The spin of five strongly repelling electrons on a seven-site cluster with eight bonds

The seven sites have one orbital each, and the eight bonds are 1–2–…–7, 1–6 and 2–7. The Hamiltonian is H = −Σ tᵢⱼhᵢⱼ + U Σ nᵢ↑nᵢ↓, where hᵢⱼ = Σσ (c†ᵢσ cⱼσ + h.c.) hops along a bond. The hopping tᵢⱼ is 0.5 on 3–4 and 4–5, and 1 on the other bonds.

This finite Hubbard model holds five electrons, and E(S) is its lowest energy with total spin S. Which spin does the ground state have at large U, and from which U on can that be proved?

Each U that suffices for the proof is rounded up, as are bounds marked ≤. Ratios come from the printed numbers.

The one-electron levels are ±2.2602, ±1, ±0.6257 and 0. The fully polarized state fills the lowest five, for an energy of −3.2602 at any U. Let T be the hopping, P project on states with no doubly occupied site, and Q = 1 − P. At U = ∞ only PTP is left.

S | multiplets in P | in Q | lowest of T | lowest of PTP
1/2 | 105 | 385 | −7.1461 | −3.5590
3/2 | 84 | 140 | −6.1461 | −3.5104
5/2 | 21 | 0 | −3.2602 | −3.2602

The doublet wins at U = ∞, and since that state feels no repulsion, its energy E* ≈ −3.5590 is an upper bound at every U. For another spin, let γ be the height of PTP above E*, and κ the depth of T below E*, so that Q(H − E*)Q ≥ U − κ. With B = QTP, the Schur complement shows that this spin lies above E* once U > κ + ‖B(PTP − E*)⁻¹B†‖, and more crudely once U > κ + ‖B‖²/γ. For S = 3/2 the crude value is about 2.5871 + 10.86/0.0486. Keeping all of QHQ gives the exact U at which the spin passes E*. Each value is rounded up and verified (0.04 s in all), and covers every larger U. S = 5/2 has no states in Q, and stays above E*.

S | κ | γ | ‖B‖² | U that suffices: crude | with the resolvent | with all of QHQ
3/2 | 2.5871 | 0.0486 | 10.86 | 227 | 112 | 108

So the ground state is a doublet for every U ≥ 108. The crude test asks for 2.1 times that, and the resolvent for 1.04 times. The doublet's own energy is lower at finite U, and an upper bound found at one U holds for all smaller U. Using it in place of E* extends the proof a step at a time.

from U | E(1/2) ≤ | first other spin to reach it | proved down to U
108 | −3.6224 | 3/2 | 46
46 | −3.7070 | 3/2 | 25.7
25.7 | −3.8208 | 3/2 | 15.8
15.8 | −3.9759 | 3/2 | 10.1
10.1 | −4.1876 | 3/2 | 6.39
6.39 | −4.5287 | 3/2 | 4.22
4.22 | −4.9367 | 3/2 | 2.66
2.66 | −5.4462 | 3/2 | 1.34

Together these prove S = 1/2 for all U ≥ 1.34, where we stop. Uncertified values of E(S) − E*, for the spins that depend on U, are:

U | S = 1/2 | S = 3/2
5 | −1.201 | −0.822
10 | −0.634 | −0.418
20 | −0.333 | −0.201
50 | −0.136 | −0.054
100 | −0.069 | −0.003
200 | −0.034 | 0.022
500 | −0.014 | 0.038

Other electron numbers N < 7 go the same way. Near ties at U = ∞ are left undecided.

N | E* | other S | κ | γ | ‖B‖² | U with the resolvent | with all of QHQ
2 | −3.6676 (S = 0) | 1 | −0.4074 | 0.4074 | 0.00 | 0 | 0
3 | −4.0601 (S = 1/2) | 3/2 | −0.1742 | 0.1742 | 0.00 | 0 | 0
4 | −4.2088 (S = 1) | 0 | 2.3116 | 0.1970 | 15.07 | 27.2 | 22.3
4 | the same | 2 | −0.3229 | 0.3229 | 0.00 | 0 | 0
6 | −2.260 (S = 1, 2 or 3, within 0.01) | – | – | – | – | – | –